A donor off centre in a square quantum well in a magnetic field

An electron between hard walls at z = 0 and 0.75 has H = ½(p + A)² − 1/r, with r measured from z = 9/32 on the axis, and A = 2.5(−y, x), in effective atomic units. In the continuum, enclose E, the lowest level with L_z = 0, measured from (8/9)π² + 2.5.

Bounds are rounded outwards (lower ones down, upper ones up), with the costs Δ rounded down, and θ and the lowest K up. Percentages come from the printed bounds, and the one after “at most” is rounded up.

With ρ the distance in the plane, 1/r ≤ 1/ρ, and dropping the diamagnetic term gives the two-dimensional level n = 1/2, E ≥ −2 − 2.5, the last term being B(L_z − 1)/2.

Subband n is sin(nπz/0.75). The next six subbands, 2, 3, 4, 5, 6 and 7, cost 3, 8, 15, 24, 35 and 48 times (8/9)π² more than the lowest, or at least Δ = 26.3, 70.1, 131, 210, 307 and 421. Hydrogen's ground state and the diamagnetic inequality give ⟨1/r⟩ ≤ √(2⟨K⟩) for the whole kinetic energy K. The ratio of that bound to K's excess over the threshold falls as K grows. So in the higher subbands it is greatest at their lowest K, about 37.6, where it's √75.2/26.3 ≤ θ = 0.33. So 0.67Δ is left after the attraction. Let V(ρ) be the elements of 1/r from the lowest subband, with V₁ the diagonal one. Keeping that subband alone, the planar well of depth V₁ bounds E from above. Completing a square with each higher subband's remaining cost gives the deeper well W = V₁ + ΣV²/(0.67Δ), which bounds it from below. The table shows three of the V. Its W sums five, unrounded, and charges the rest of the variance to the sixth Δ.
ρ | 1/ρ | V₁ | V to 2 | V to 3 | V to 4 | variance of 1/r | W | 0.88/ρ − 0.21 + 3.125ρ²
0.03 | 33.3 | 11.6 | 5.0 | −3.0 | −4.7 | 75 | 13.6 | 29.1
0.04 | 25.0 | 10.4 | 4.1 | −2.5 | −3.6 | 44 | 11.6 | 21.8
0.07 | 14.3 | 7.98 | 2.5 | −1.6 | −1.8 | 13 | 8.44 | 12.4
0.1 | 10.0 | 6.55 | 1.7 | −1.1 | −1.0 | 5.3 | 6.76 | 8.62
0.2 | 5.00 | 4.12 | 0.60 | −0.44 | −0.19 | 0.59 | 4.15 | 4.32
0.3 | 3.33 | 2.99 | 0.27 | −0.20 | −0.046 | 0.12 | 3.00 | 3.00
0.5 | 2.00 | 1.91 | 0.079 | −0.063 | −0.0033 | 0.010 | 1.91 | 2.33
0.8 | 1.25 | 1.23 | 0.022 | −0.018 | 5.5e-4 | 8.4e-4 | 1.23 | 2.89
1 | 1.00 | 0.987 | 0.012 | −0.0098 | 5.1e-4 | 2.4e-4 | 0.987 | 3.80
The last column is proved to exceed W, so E ≥ −2.5 + 0.21 − 0.88²/(2·0.5²) ≥ −3.84. The mean squared separation along z is 0.5625·(19/192 − 0.5/π²) ≈ 0.0272, so far out V₁ ≈ 1/ρ − 0.0136/ρ³.

Fine staircases put V₁'s level between −2.5515 and −2.5414, so E ≤ −2.5414. All the V² add up to the variance of 1/r in the lowest subband, so W's sum can stop after a few terms, with the remainder charged to the next Δ:
terms | next Δ | lower | gap/binding | seconds
0 | 26.3 | −2.6826 | 5.6% | 0.4
1 | 70.1 | −2.6252 | 3.3% | 0.4
2 | 131 | −2.6128 | 2.8% | 0.4
3 | 210 | −2.6096 | 2.7% | 0.4
5 | 421 | −2.6072 | 2.6% | 0.4
So one subband misses at most 2.6% of the binding energy, which is taken at the upper bound. The staircases' own error is 15% of the last gap.

The one-subband state has ⟨ρ⟩ ≈ 0.451 and ⟨V₁⟩ ≈ 2.82, and ⟨V²⟩/Δ is 0.70/26.3 ≈ 0.027 for 2, 0.29/70.1 ≈ 0.0041 for 3, 0.47/131 ≈ 0.0036 for 4, 0.030/210 ≈ 1.4e-4 for 5 and 0.11/307 ≈ 3.6e-4 for 6 (uncertified).

Moving the donor (at the centre only odd n couple):
its z | θ | lower | upper | gap/binding
0.375 | 0.19 | −2.6894 | −2.6542 | 1.3%
9/32 | 0.33 | −2.6072 | −2.5414 | 2.6%
0.1875 | 0.33 | −2.3405 | −2.2662 | 3.3%
0.09375 | 0.33 | −1.9946 | −1.9541 | 2.1%
0 | 0.33 | −1.7097 | −1.6910 | 1.1%
−0.1875 | 0.33 | −1.33842 | −1.32926 | 0.69%